Moment hierarchy for a compass-type model on the simple cubic lattice

Spins 1/2 with Pauli matrices σ = (X, Y, Z) sit on the infinite simple cubic lattice. Its 3D cell has three sites (A1 to A3), and A2(−1,0,0) is A2 shifted by (−1,0,0) cells. Each cell's nine bonds are equivalent, with K = 1: x-bonds A1–A2, A1–A2(−1,0,0), A1–A2(−1,1,0); y-bonds A1–A3, A1–A3(0,1,0), A1–A3(−1,1,0); z-bonds A2–A3(0,0,−1), A2–A3(1,0,−1), A2–A3(0,1,−1).
H = Σ K σᵞᵢσᵞⱼ counts each bond once. Here γ is the bond's own axis. Bound the ground-state energy per site, e.

Bounds are rounded outwards (lower ones down, upper ones up). Gaps and percentages come from the printed numbers.

Let k be the mean of ⟨σᵞσᵞ⟩ over the bonds. Then e = 3k. A symmetry that permutes the bonds' axes permutes X, Y and Z with them, by a rotation that includes time reversal if the permutation is odd. Squares give a first bound. Products are symmetrized, so that anticommuting strings cancel, and a string outside H is bounded by ±1.
Call A1 site 0 and A2, A2(−1,0,0), A2(−1,1,0), A3, A3(0,1,0), A3(−1,1,0) sites 1 to 6, with T₁ = X₀X₁+X₀X₂+X₀X₃+Y₀Y₄+Y₀Y₅+Y₀Y₆. For V = 4.2 + T₁,
  0 ≤ V² = 17.64 + 8.4 T₁ + T₁².
On average T₁ = 6k and T₁² ≤ 18, so 50.4 k ≥ −35.64.
Multiplying by 5/84 gives e ≥ −2.1215.

Any state bounds e from above. These repeat a unit along the given cell vectors, perhaps with commuting or disjoint gates on top, so that interval arithmetic can evaluate them on the infinite lattice.
optimized unit | repeated by | e ≤
three unentangled spins | (1,0,0) (0,1,0) (0,0,1) | −1.5 + 10⁻⁶
three spins with 9 commuting gates exp(−iθSᶻSᶻ), one a bond, in local axes | (1,0,0) (0,1,0) (0,0,1) | −1.5728
one 12-site cluster | (1,0,1) (1,−1,−1) (0,2,0) | −1.5464
one 12-site cluster joined by three 4-site gates | (1,0,1) (1,0,−1) (0,2,0) | −1.5724

The matrix ⟨P†Q⟩ over any list of operators is positive semidefinite in every state. A ground state averaged over symmetries keeps its energy, so entries can be equated under translations and 36 point operations, and many vanish or coincide by spin symmetries and time reversal. Optimizing over the remaining entries, or moments, is a semidefinite program, whose dual certificate is verified in interval arithmetic. The list is centred on A1, with 1 included, and reach is the sum of an operator's sites' distances from the centre, in bonds. For example, with A1, A2, A3, A2(−1,0,0) as sites 0 to 3, the matrix's real part includes
P \ Q | X₀ | X₁ | X₃ | iZ₀Y₂
X₀ | 1 | k | k | k
X₁ | k | 1 | ⟨X₁X₃⟩ | 0
X₃ | k | ⟨X₁X₃⟩ | 1 | 0
iZ₀Y₂ | k | 0 | 0 | 1

rung | operators added (how many) | moments | e ≥ | relative gap to −1.5728 | seconds
1 | X, Y, Z to reach 1 (21); H's own bond strings to reach 1 (6) | 3 | −2.1214 | 35% | <0.1
2 | X, Y, Z to reach 5 (693); H's own bond strings to reach 5 (114) | 159 | −2.1214 | 35% | 0.2
3 | other Pauli strings on bonds to reach 5 (912) | 327 | −1.7158 | 9.1% | 0.5
4 | products of spins two steps apart to reach 2 (297) | 755 | −1.6823 | 7.0% | 1
5 | three-spin products to reach 3 (1215) | 1323 | −1.6731 | 6.4% | 3
6 | H's own bond strings to reach 7 (264); other Pauli strings on bonds to reach 9 (4080); products of spins two steps apart to reach 4 (1539) | 3619 | −1.6628 | 5.7% | 44
Three-spin products live on connected triples.

Starting from rung 5's −1.6731, each group of operators is either dropped or extended by one shell, and the extensions' gains were used to choose rung 6:
operators | e ≥ if dropped | next reach (how many) | moments | e ≥ if extended
X, Y, Z | −1.6827 | not run | – | –
H's own bond strings | −1.6738 | 7 (264) | 1689 | −1.6722
other Pauli strings on bonds | −1.6913 | 7 (2112) | 1635 | −1.6704
products of spins two steps apart | −1.6808 | 4 (1539) | 2387 | −1.6667
three-spin products | −1.6823 | 4 (1539) | 1904 | −1.6725
Dropping other Pauli strings on bonds costs most, 0.0182 or 18% of that rung's gap. Of the extensions that were run, that of products of spins two steps apart gains most, 0.0064 or 6.4% of that rung's gap.

Rung 6 raises the −2.1215 worked out above to −1.6628, with a separate certificate that isn't printed. So −1.6628 ≤ e ≤ −1.5728, which is 0.0728 to 0.1628 below the unentangled state's −1.5. Diagonalizing 12 sites with periods (1,0,1) (1,0,−1) (1,−2,0) gives an uncertified −1.6180.